Exactly solvable pieces for the spin-1/2 Heisenberg model on the bilayer anisotropic triangular lattice, J = (3/4, 1, 1/2)

Spins 1/2 sit on the infinite bilayer anisotropic triangular lattice. Its 2D cell has two sites (A1, A2), and A1(0,1) is A1 shifted by (0,1) cells. Each cell's seven bonds form three symmetry classes:
class 1, J₁ = 3/4: A1–A1(0,1), A1–A1(1,−1), A2–A2(0,1), A2–A2(1,−1) (in a layer, making separate nets)
class 2, J₂ = 1: A1–A1(1,0), A2–A2(1,0) (in a layer, making chains)
class 3, J₃ = 1/2: A1–A2 (rungs, making dimers)
H = Σ J Sᵢ·Sⱼ counts each bond once, with ħ = 1. Bound the ground-state energy per site, e.

Decimal bounds are rounded outwards (lower ones down, upper ones up). Gaps and percentages come from the printed numbers.

Let cₖ be the mean of ⟨S·S⟩ over class k. The classes have 2, 1 and 1/2 bonds per site, so e = (3/2)c₁ + c₂ + (1/4)c₃. An operator inequality on a small piece, averaged over its symmetry copies, constrains c₁, c₂ and c₃ in any state. Minimizing e under such constraints gives a lower bound. A piece's sites are numbered as listed, and a sum of spins shares its letter with its quantum number.

Single bonds allow −3/4 ≤ c₁, c₂, c₃ ≤ 1/4, so e ≥ −33/16, with the optimum c = (−3/4, −3/4, −3/4).

Stars.
(a) On the four-arm star {A1, A2, A1(1,0), A1(−1,0), A1(0,1)}, K = S₂+S₃+S₄+S₅ and T = S₁+K give S₁·K = (1/2)T(T+1) − (1/2)K(K+1) − 3/8, with minimum −3/2 at (K, T) = (2, 3/2) (next −1 at (1, 1/2), then 0 at (0, 1/2)). Its bonds 1–5 (class 1), 1–3, 1–4 (class 2) and 1–2 (class 3) give c₁ + 2c₂ + c₃ ≥ −3/2, which the last optimum's −3 violates.
(b) On the six-arm star {A1, A1(1,0), A1(−1,0), A1(0,1), A1(0,−1), A1(1,−1), A1(−1,1)}, K = S₂+…+S₇ and T = S₁+K give S₁·K = (1/2)T(T+1) − (1/2)K(K+1) − 3/8, with minimum −2 at (K, T) = (3, 5/2) (next −3/2 at (2, 3/2), then −1 at (1, 1/2)). Its bonds 1–4, 1–5, 1–6, 1–7 (class 1) and 1–2, 1–3 (class 2) give 4c₁ + 2c₂ ≥ −2, which the last optimum's −9/2 violates.
(c) On the seven-arm star {A1, A2, A1(1,0), A1(−1,0), A1(0,1), A1(0,−1), A1(1,−1), A1(−1,1)}, K = S₂+…+S₈ and T = S₁+K give S₁·K = (1/2)T(T+1) − (1/2)K(K+1) − 3/8, with minimum −9/4 at (K, T) = (7/2, 3) (next −7/4 at (5/2, 2), then −5/4 at (3/2, 1)). Its bonds 1–5, 1–6, 1–7, 1–8 (class 1), 1–3, 1–4 (class 2) and 1–2 (class 3) give 4c₁ + 2c₂ + c₃ ≥ −9/4, which the last optimum's −21/4 violates.
By (a), (b) and (c), e = (1/6)(c₁ + 2c₂ + c₃) + (1/4)(4c₁ + 2c₂) + (1/12)(4c₁ + 2c₂ + c₃) ≥ −1/4 − 1/2 − 3/16 = −15/16, now at c = (−1/4, −1/2, −1/4).

Simplices.
(d) On the triangle {A1, A1(1,0), A1(0,1)}, T = S₁+S₂+S₃ gives S₁·S₂ + S₁·S₃ + S₂·S₃ = (1/2)T(T+1) − 9/8, with minimum −3/4 at T = 1/2 (next 3/4 at 3/2). Its bonds 1–3, 2–3 (class 1) and 1–2 (class 2) give 2c₁ + c₂ ≥ −3/4, which the last optimum's −1 violates.
By (a), (c) and (d), e = (1/6)(c₁ + 2c₂ + c₃) + (1/12)(4c₁ + 2c₂ + c₃) + (1/2)(2c₁ + c₂) ≥ −1/4 − 3/16 − 3/8 = −13/16, now at c = (−1/4, −1/4, −3/4).

Complete multipartite pieces gain nothing, as c = (−1/4, −1/4, −3/4) still satisfies all 4 inequalities kept for these pieces, which aren't listed here.

Pieces with weighted inner bonds.
(e) On the three-triangle windmill {A1, A1(1,0), A1(0,1), A1(−1,0), A1(−1,1), A1(0,−1), A1(1,−1)}, K = S₂+S₃, L = S₄+S₅, M = S₆+S₇, N = K+L+M and T = S₁+N give 2S₁·N + S₆·S₇ + S₄·S₅ + S₂·S₃ = T(T+1) − N(N+1) + (1/2)M(M+1) + (1/2)L(L+1) + (1/2)K(K+1) − 3, with minimum −13/4 at (K, L, M, N, T) = (0, 0, 1, 1, 1/2), (0, 1, 1, 2, 3/2) and (1, 1, 1, 3, 5/2) (next −9/4), up to swapping like groups of sites. Its bonds 1–3, 1–5, 1–6, 1–7, 2–3, 4–5 (class 1) and 1–2, 1–4, 6–7 (class 2), counted with their weights, give 10c₁ + 5c₂ ≥ −13/4, which the last optimum's −15/4 violates.
(f) On the 8-site piece {A1, A2, A1(1,0), A1(−1,0), A1(0,1), A1(−1,1), A1(0,−1), A1(1,−1)}, K = S₅+S₆, L = S₇+S₈, M = S₂+S₃+S₄+K+L and T = S₁+M give 2S₁·M + S₇·S₈ + S₅·S₆ = T(T+1) − M(M+1) + (1/2)L(L+1) + (1/2)K(K+1) − 9/4, with minimum −4 at (K, L, M, T) = (0, 0, 3/2, 1), (0, 1, 5/2, 2) and (1, 1, 7/2, 3) (next −3), up to swapping like groups of sites. Its bonds 1–5, 1–6, 1–7, 1–8 (class 1), 1–3, 1–4, 5–6, 7–8 (class 2) and 1–2 (class 3), counted with their weights, give 8c₁ + 6c₂ + 2c₃ ≥ −4, which the last optimum's −5 violates.
By (e) and (f), e = (1/20)(10c₁ + 5c₂) + (1/8)(8c₁ + 6c₂ + 2c₃) ≥ −13/80 − 1/2 = −53/80, now at c = (−1/10, −9/20, −1/4).

Trial states give upper bounds.
Point the spins in a plane, with A1 at 0°, A2 at 180°, and turn them by 135° and 240° per cell along the two axes. Then c₁ = (1/8)cos 105° + (1/8)cos 120°, c₂ = (1/4)cos 135° and c₃ = (1/4)cos 180°, so e ≤ −0.3815.
Put A2 down and A1 up, reversing with each step along the first axis. Then 2 of 4, 2 of 2 and 1 of 1 bonds are antiparallel, so c = (0, −1/4, −1/4) and e ≤ −5/16 = −0.3125.
On each antiparallel bond, with i up and j down, now apply exp(−2iθ SˣᵢSʸⱼ), and write s = sin θ, u = cos θ. These gates commute, and a partner of spin S shortens a site's mean spin by u^(2S). Summing 2S over a site's partners gives m = 5. With g = uᵐ⁻¹, a gated bond's ⟨S·S⟩ is multiplied by gᵢgⱼ + s(gᵢ + gⱼ), and any other's by u^(2S) for each partner that its ends don't share:
  c₁ = (1/8)u⁶ − (1/8)u⁸ − (1/4)su⁴
  c₂ = −(1/4)u⁸ − (1/2)su⁴
  c₃ = −(1/4)u⁸ − (1/2)su⁴
At s = 0.27, c ≈ (−0.0508, −0.3007, −0.3007) and e ≤ −0.4520.
Or isolate the bonds {A1, A1(1,0)} and {A2, A2(1,0)}, repeated by (1,1) and (1,−1). Rotation-averaged ground states make all other bonds vanish. So e ≤ (−2 × 3/4)/4 = −3/8 = −0.375.

Each row keeps the pieces above it, except in the last column. Gaps run from the exact fractions above to the −0.4520 of the gated state, relative to its magnitude.
pieces added | inequalities kept for these pieces (the strongest for each left side) | e ≥ | gap | e ≥ from these and single bonds
single bonds | 6 | −2.0625 | 356% | −2.0625
stars | 16 | −0.9375 | 107% | −0.9375
simplices | 1 | −0.8125 | 80% | −0.9375
complete multipartite pieces | 4 | −0.8125 | 80% | −1.3750
pieces with weighted inner bonds | 51 | −0.6625 | 47% | −0.6625
The last column also rests on:
  4c₁ ≥ −2, from equal weights on the square {A1, A1(1,0), A1(0,1), A1(1,−1)} (opposite corners first)
  2c₁ + 2c₂ ≥ −2, from equal weights on the square {A1, A1(0,1), A1(1,0), A1(−1,1)} (opposite corners first)
  2c₂ + 2c₃ ≥ −2, from equal weights on the square {A1, A2(1,0), A2, A1(1,0)} (opposite corners first)
  for simplices, e = (1/4)c₂ + (1/4)c₃ + (3/4)(2c₁ + c₂) ≥ −3/16 − 3/16 − 9/16 = −15/16
  for complete multipartite pieces, e = (3/16)(4c₁) + (3/8)(2c₁ + 2c₂) + (1/8)(2c₂ + 2c₃) ≥ −3/8 − 3/4 − 1/4 = −11/8
Of the inequalities kept in all rows together, 63 aren't printed above, as no bound in the table needs them.

So −0.6625 ≤ e ≤ −0.4520. The gated state leaves slack 1.2385 in (e) and 1.1880 in (f). Multiplied by 1/20 and 1/8, that is 29% and 71% of the gap of 0.2105. With e ≤ −0.4520, single bonds and the lettered inequalities force −0.450 ≤ c₁ ≤ 0.239.